Bounding an observable with 2-RDM conditions: 5 electrons in 5 orbitals of the pentadienyl radical with its C3–C4–C5–H11 dihedral at 85°

The pentadienyl radical (C₅H₇, SMILES C=C[CH]C=C, with its heavy atoms numbered from the left), turned about its C4–C5 bond so that the dihedral C3–C4–C5–H11 is 85° (from 0°). Bond lengths in Å: C3–C4 1.40; C4–C5 1.35. We keep 5 electrons in 5 localized ROHF/6-31G orbitals of the doublet, and freeze the other 32. Filled in the mean field: 1 = σ(C4–C5), 2 = π(C3–C4). Half filled: 3 = p(C5). Empty: 4 = π*(C3–C4), 5 = σ*(C4–C5).

H = Σ h_pq E_pq + ½ Σ (pq|rs)(E_pq E_rs − δ_qr E_ps), where E_pq = a_p†a_q + b_p†b_q, and a and b annihilate up and down electrons. Our bounds are for this finite model, defined by these rounded integrals, with h_pq = h_qp, (pq|rs) = (qp|rs) = (rs|pq) and all others zero. Repulsion integrals under 2 were replaced by their mean field. All energies are in millihartree.
h11 = −2798, h22 = −1768, h33 = −1804, h44 = −1543, h55 = −1533, h13 = 16, h15 = −43, h23 = −18, h24 = 255, h34 = −7
(11|11) = 754, (11|22) = 366, (11|33) = 484, (11|44) = 404, (11|55) = 678, (22|22) = 428, (22|33) = 256, (22|44) = 445, (22|55) = 365, (33|33) = 535, (33|44) = 272, (33|55) = 478, (44|44) = 485, (44|55) = 406, (55|55) = 663
(12|12) = 19, (13|13) = 39, (14|14) = 22, (15|15) = 148, (23|23) = 2, (24|24) = 132, (25|25) = 12, (34|34) = 2, (35|35) = 29, (45|45) = 22
(11|15) = 4, (11|23) = 8, (11|24) = −116, (11|34) = 6, (11|35) = −2, (22|13) = −8, (22|15) = 65, (22|23) = −4, (22|24) = 3, (22|34) = −5, (22|35) = 2, (33|15) = −93, (33|23) = 9, (33|24) = −45, (33|34) = 10, (33|35) = −3, (44|13) = −5, (44|15) = 79, (44|23) = −4, (44|24) = −4, (44|34) = −5, (55|15) = 6, (55|23) = 7, (55|24) = −113, (55|34) = 6, (55|35) = −2
(12|13) = 2, (12|14) = −19, (12|25) = 13, (12|45) = −18, (13|24) = −7, (13|35) = −30, (13|45) = −2, (14|25) = −15, (14|45) = 20, (15|23) = −3, (15|24) = −37, (15|34) = −4, (23|24) = −5, (24|34) = −5, (25|45) = −15

We want two-sided bounds on A = n4 + n5, the number of electrons excited into π*(C3–C4) and σ*(C4–C5), in the lowest doublet. Which conditions matter for it? The variational 2-RDM (two-electron reduced density matrix) lower bound, or bootstrap, is a semidefinite program. Its unknowns are the one- and two-body moments (expectation values), and it minimizes ⟨H⟩ under conditions that the true state meets. The moments that it finds, the minimizer, need not be those of any state. They can be taken real, and averaged over spin rotations. For an open shell, averaging over rotations makes the program smaller but the bound weaker. We start with the sum rules ⟨N⟩ = 5, ⟨E_pq N⟩ = 5⟨E_pq⟩ and ⟨S²⟩ = ¾, and with ⟨O†O⟩ ≥ 0 for every O that removes two electrons (the P condition), adds two (Q) or moves one (G). To bound A, we minimize ⟨A⟩ or ⟨−A⟩ instead, with the ceiling ⟨H⟩ ≤ −6925.66, which is just above the energy of CI in the configurations 22100, 20120, 02102, 11111, 12101 and 00122. We build several such CI states with the help of the exact eigenvector, and pick one with a small error. At each step we try further conditions, going on to larger ones, up to a limit, if none gains much. We shortlist them by their results, and from that list keep the cheapest that narrows the range at least half as much as the best. Tables also give the gain in the energy bound.

For orbital 1, say, α1 = a1†a1, β1 = b1†b1, α1′ = 1 − α1, n1 = E11, m1 = 2 − n1, q1 = n1 − 1, S1 is its spin, and z1, s1 and d1 project on zero, single and double occupation. A configuration lists the number of electrons in each orbital. We compare with a trial state, here the lowest doublet eigenvector, at −6926.176. Its main configurations, with their weights rounded down, are 22100 96.0%, 20120 3.2%, 02102 0.34%, 11111 0.12%, 12101 0.11%. Numbers are computed in floating point unless they are called proved. Proved bounds are rounded outwards. Unproved energies and gains can be off by 1 in their last digit, as we round them so that they add up. Working uses the printed numbers, an expectation value given without working uses the unrounded moments, and a 0 may be a small number rounded.

The trial state has ⟨A⟩ = 0.0774. Adding λA to H, made Hermitian, would change its energy by λ⟨A⟩ − ½χλ² to second order, with χ = 0.369 per hartree. So actual states with a small extra energy g can shift ⟨A⟩ by about √(2χg). P, Q and G bound the energy by −6929.269, which is g = 3.609 below the ceiling, and that suggests a range of ±0.0516. Diagonalizing H + λA for all λ shows that actual doublet states within that g shift it by −0.0427 and +0.0605 at most.

Step 1. The range is 0.0374 to 0.1416, a width of 0.1042. We always look at the end that is further from the trial state's value. Here that is the upper end, the minimizer of ⟨−A⟩. We show a few of the moments, rounded, in units of 10⁻⁴. We mostly pick ones that differ a lot from the trial state's, or that A or a test below depends on.
moment | meaning | trial state | minimizer
m2 | holes in π(C3–C4) | 675 | 1268
n4 | electrons in π*(C3–C4) | 676 | 1271
n5 | electrons in σ*(C4–C5) | 97 | 145
z2 | π(C3–C4) empty | 331 | 625
m1n5 | holes in σ(C4–C5) times electrons in σ*(C4–C5) | 170 | 288
E31² | a pair from σ(C4–C5) to p(C5) | 0 | −13
E42² | a pair from π(C3–C4) to π*(C3–C4) | −3566 | −4808
Against the trial state, the minimizer changes the terms of H that move no electrons by +26.50. Among the others, it saves most on moving a pair from π(C3–C4) to π*(C3–C4) (−16.40).

To find the numbered tests, we scan thousands of simple inequalities at the minimizer, and pick a few that it breaks, favouring short ones with a large estimated gain.

(1) An orbital that is empty or doubly occupied acts as a spin ½ (Anderson's pseudospin), which adding a pair flips. W = ¼[(n1 − 1)(n3 − 1) − (E13² + E31²)] is a product of the pseudospins of σ(C4–C5) and p(C5). It is ¼ or −¾ if neither is singly occupied, and otherwise 0. So W ≤ ¼(1 − s3).
⟨¼(1 − s3) − W⟩ = ⟨¼ − ¼ q3 − ¼ s3 + ¼ m1q3 + ½ E31²⟩ = 2500 − ¼(−2) − ¼(9987) + ¼(−1) + ½(−13) = −3, which is impossible. The trial state gives 0.6.

(2) X = β2′ + β3 − α2′ takes integer values, so X(X − 1) ≥ 0.
⟨½X(X − 1)⟩ = ⟨α2′ − α2′β2′ − α2′β3 + β2′β3⟩ = 634 − 625 − 345 + 288 = −48, which is impossible. The trial state gives 7.2.

Erdahl's T1 condition is ⟨O†O + OO†⟩ ≥ 0 for any sum O of products of three annihilators. The three-body terms cancel.
(3) This tests the amplitude for moving an electron from σ(C4–C5) to σ*(C4–C5) with the T1 operators u = a1b3a5 and v = a3a5b5, writing (u,v) for ⟨u†v + vu†⟩.
(u,u) = ⟨α1β3α5 + α1′β3′α5′⟩ = ⟨α1′ − α1′β3 − α1′α5 + β3α5⟩ = 73 − 34 − 72 + 37 = 4
(v,v) = ⟨α3α5β5 + α3′α5′β5′⟩ = ⟨1 − α3 − α5 − β5 + α3α5 + α3β5 + α5β5⟩ = 10000 − 4999 − 72 − 72 + 34 + 37 + 72 = 5000
(u,v) = ⟨−a3†b5†b3a1⟩ = −287
For O = 16u + v, (O,O) = 256(4) + 5000 + 32(−287) = −3160, which is impossible. The trial state gives 2837.

T2 is like T1, but for products of a creator followed by two annihilators. Braces limit O to some orbitals. Three sets in braces give the orbitals for each of O's three factors. We can ask that a few orbitals have a positive reduced density matrix, with only the electron numbers and spins that the other orbitals can complete. Its higher moments are new unknowns, shared with any other condition on those orbitals. The Brillouin conditions are ⟨[H, E_pq]⟩ = 0, which holds in any eigenstate.
A condition's cost is its number of Lagrange multipliers: one for an equation or inequality, and r(r + 1)/2 for each spin block with r rows, which makes 1000 for P, Q and G.
To search for good orbitals for a type of condition, we estimate the gains of many choices for the end that we look at, solve with up to three of the most promising, and list the best for that end. Other candidates may just take the orbitals of a numbered test. In all we solve with 13 conditions, and list 7.
condition | cost | energy gain | least ⟨A⟩ | greatest ⟨A⟩ | width
(1) alone | 1 | 0.012 | 0.0374 | 0.1415 | 0.1041
T1 on {3}{5}{1,5} | 7 | 0.622 | 0.0405 | 0.1358 | 0.0953
Brillouin conditions | 10 | 0.000 | 0.0374 | 0.1415 | 0.1041
T2 on {1}†{3}{1,5} | 13 | 0.241 | 0.0384 | 0.1390 | 0.1006
density matrix of {1,3} | 15 | 0.016 | 0.0374 | 0.1414 | 0.1040
(2) for every choice of orbitals | 20 | 0.030 | 0.0375 | 0.1414 | 0.1039
T2 on {2,3} | 39 | 0.009 | 0.0374 | 0.1415 | 0.1041
The Brillouin conditions close 0% of the energy gap, and under 1% of the range. We keep T1 on {3}{5}{1,5}.

Step 2. We look at the upper end, the minimizer of ⟨−A⟩. The unit is now 10⁻⁵.
moment | meaning | trial state | minimizer
n4 | electrons in π*(C3–C4) | 6763 | 12231
n5 | electrons in σ*(C4–C5) | 975 | 1352
z1 | σ(C4–C5) empty | 372 | 612
m1n5 | holes in σ(C4–C5) times electrons in σ*(C4–C5) | 1699 | 2567
E42² | a pair from π(C3–C4) to π*(C3–C4) | −35661 | −47036

(4) The spin of σ(C4–C5) can't pair fully with π(C3–C4) and p(C5) at once. They have spin j ≤ 1, and its product with a spin ½ is at least −(j + 1)/2. So S1·(S2 + S3) ≥ −s1.
⟨s1 + S1·S2 + S1·S3⟩ = 163 + (−145) + (−102) = −84, which is impossible. The trial state gives 108.

(5) X = α1′ + β3 − α5 takes integer values, so X(X − 1) ≥ 0.
⟨½X(X − 1)⟩ = ⟨α5 + α1′β3 − α1′α5 − β3α5⟩ = 676 + 288 − 632 − 359 = −27, which is impossible. The trial state gives 30.

T2′ extends T2 by letting each of its two squares add its own single annihilators, on any of the same orbitals, to O. Doublet or quartet limits O to that spin. A triangle inequality says that the probabilities of an occupation pattern on three spin orbitals and of its opposite have a nonnegative sum.
We solve with 16 conditions, and list 9.
condition | cost | energy gain | least ⟨A⟩ | greatest ⟨A⟩ | width
(4) alone | 1 | 0.014 | 0.0405 | 0.1356 | 0.0951
(5) alone | 1 | 0.063 | 0.0407 | 0.1351 | 0.0944
Brillouin conditions | 10 | 0.004 | 0.0405 | 0.1358 | 0.0953
(4) for every choice of orbitals | 30 | 0.044 | 0.0408 | 0.1352 | 0.0944
T2 on {3,5}†{1,5}{1,5} | 39 | 0.637 | 0.0439 | 0.1284 | 0.0845
quartet T2 on {1,3,5} | 45 | 0.290 | 0.0420 | 0.1326 | 0.0906
T2′ on {2,3} | 81 | 0.006 | 0.0405 | 0.1358 | 0.0953
T1 on {1,2}{1,4}{2,4,5} | 130 | 0.679 | 0.0438 | 0.1273 | 0.0835
all triangle inequalities | 240 | 0.128 | 0.0411 | 0.1343 | 0.0932
We keep T2 on {3,5}†{1,5}{1,5}.

Step 3. We look at the upper end, the minimizer of ⟨−A⟩.
moment | meaning | trial state | minimizer
n4 | electrons in π*(C3–C4) | 6763 | 11576
n5 | electrons in σ*(C4–C5) | 975 | 1265
m1m2 | holes in σ(C4–C5) times holes in π(C3–C4) | 193 | 982
m1n5 | holes in σ(C4–C5) times electrons in σ*(C4–C5) | 1699 | 2386
E42² | a pair from π(C3–C4) to π*(C3–C4) | −35661 | −45873

(6) This tests the amplitude for moving a pair from σ(C4–C5) to π(C3–C4) with the T2 operators u = b2†a1a5 and v = b1†a2a5.
(u,u) = ⟨α1β2′α5 + α1′β2α5′⟩ = ⟨α1′ − α1′β2′ − α1′α5 + β2′α5⟩ = 681 − 299 − 587 + 143 = −62, which is already impossible
(v,v) = ⟨β1′α2α5 + β1α2′α5′⟩ = ⟨α2′ − β1′α2′ + β1′α5 − α2′α5⟩ = 5754 − 299 + 606 − 147 = 5914
(u,v) = ⟨−a2†b2†b1a1⟩ = −636
For O = 9u + v, (O,O) = 81(−62) + 5914 + 18(−636) = −10556, which is impossible. The trial state gives 4502.

(7) X = m1 − n5, or 2 less the electrons in σ(C4–C5) and σ*(C4–C5), takes integer values, so X² ≥ X.
⟨X⟩ = ⟨m1 − n5⟩ = 1361 − 1265 = 96
⟨X²⟩ = ⟨m1 + n5 + 2 z1 + 2 d5 − 2 m1n5⟩ = 1361 + 1265 + 2(564) + 2(517) − 2(2386) = 16
⟨½X(X − 1)⟩ = ½(16) − ½(96) = −40, which is impossible. The trial state gives 12.3.

We solve with 21 conditions, and list 10. From a long list like this one we also drop some at random, but never the best of all for that end.
condition | cost | energy gain | least ⟨A⟩ | greatest ⟨A⟩ | width
(7) alone | 1 | 0.022 | 0.0440 | 0.1282 | 0.0842
Brillouin conditions | 10 | 0.001 | 0.0439 | 0.1284 | 0.0845
density matrix of {1,5} | 15 | 0.022 | 0.0440 | 0.1282 | 0.0842
T2 on {1,2}†{5}{1,2} | 46 | 0.069 | 0.0443 | 0.1275 | 0.0832
density matrix of {1,4,5} | 103 | 0.228 | 0.0452 | 0.1255 | 0.0803
T1 on {1,2,4}{1,2,4}{2,4,5} | 163 | 0.496 | 0.0468 | 0.1218 | 0.0750
T1 on {1,2,4,5} | 220 | 0.774 | 0.0485 | 0.1173 | 0.0688
density matrices of {1,2,4}, {1,2,5} and {1,4,5} | 309 | 0.362 | 0.0463 | 0.1241 | 0.0778
T2′ on {1,2,3}†{1}{3,4,5} | 451 | 0.245 | 0.0449 | 0.1243 | 0.0794
T1 on {1,2}{2,4,5}{1,3,4,5} | 480 | 1.116 | 0.0514 | 0.1123 | 0.0609
We keep T1 on {1,2,4,5}.

Step 4. We look at the upper end, the minimizer of ⟨−A⟩.
moment | meaning | trial state | minimizer
n4 | electrons in π*(C3–C4) | 6763 | 10601
n5 | electrons in σ*(C4–C5) | 975 | 1133
m2n4 | holes in π(C3–C4) times electrons in π*(C3–C4) | 13344 | 20807
S2·S3 | spin correlation of π(C3–C4) and p(C5) | −2 | 343
E42² | a pair from π(C3–C4) to π*(C3–C4) | −35661 | −43949

(8) While p(C5) holds one electron, the other orbitals have spin 0 or 1, to make ½ in all. Then S3·S = ½(S² + S3² − (S − S3)²) is ¾ or −¼. So S3·S ≤ ¾ s3.
⟨S3·S⟩ = ⟨¾ s3 + S1·S3 + S2·S3 + S3·S4 + S3·S5⟩ = ¾(99773) + (−66) + 343 + (−148) + (−63) ≈ 74896
⟨¾ s3 − S3·S⟩ = ¾(99773) − 74896 ≈ −66, which is impossible. The trial state gives 122.

(9) This tests the amplitude for moving two electrons from π(C3–C4) and π*(C3–C4) to σ(C4–C5) and σ*(C4–C5) with the T1 operators u = a1a3a5 and v = a2a3a4.
(u,u) = ⟨α1α3α5 + α1′α3′α5′⟩ = ⟨α1′ − α1′α3 − α1′α5 + α3α5⟩ = 644 − 383 − 538 + 277 = 0
(v,v) = ⟨α2α3α4 + α2′α3′α4′⟩ = ⟨α2′ − α2′α3 − α2′α4 + α3α4⟩ = 5265 − 2555 − 5214 + 2605 = 101
(u,v) = ⟨a1†a5†a4a2⟩ = 45
For O = 3u − v, (O,O) = 9(0) + 101 − 6(45) = −169, which is impossible. The trial state gives 157.

We solve with 24 conditions, and list 10.
condition | cost | energy gain | least ⟨A⟩ | greatest ⟨A⟩ | width
(8) alone | 1 | 0.020 | 0.0486 | 0.1170 | 0.0684
(9) with any coefficients | 3 | 0.113 | 0.0493 | 0.1159 | 0.0666
(8) for every choice of orbitals | 5 | 0.021 | 0.0486 | 0.1170 | 0.0684
Brillouin conditions | 10 | 0.008 | 0.0486 | 0.1173 | 0.0687
T1 on {3}{1,2}{4,5} | 46 | 0.198 | 0.0503 | 0.1150 | 0.0647
T1 on {1,2,3,4} | 220 | 0.211 | 0.0501 | 0.1141 | 0.0640
T1 on {1,2}{3,5}{2,3,4,5} | 289 | 0.326 | 0.0513 | 0.1126 | 0.0613
quartet T2 on {2,3,4,5}†{1,4,5}{2,4,5} | 300 | 0.079 | 0.0491 | 0.1161 | 0.0670
quartet T2 on {3,4,5}†{1,3,4,5}{2,3,4,5} | 465 | 0.187 | 0.0498 | 0.1144 | 0.0646
all of T1 | 875 | 0.698 | 0.0549 | 0.1061 | 0.0512
We keep all of T1.

For comparison, we add whole conditions to P, Q and G in place of ours.
condition | cost | energy gap | width | width with the Brillouin conditions too
all of T1 | 875 | 0.362 | 0.0512 | 0.0511
all of T2′ | 10455 | 0.016 | 0.0397 | 0.0397

For the member of the multiplet with Sz = S, which S₊ annihilates, instead of the average over rotations, P, Q and G alone would cost 2795 and leave an energy gap of 1.405.

For the conditions that we kept, the Lagrange multipliers write A and −A as constants plus terms with nonnegative expectation values (sum-of-squares certificates, too long to print). Rounding them and the trial state, checking in exact arithmetic and rounding the result outwards proves 0.0549 ≤ ⟨A⟩ ≤ 0.1061.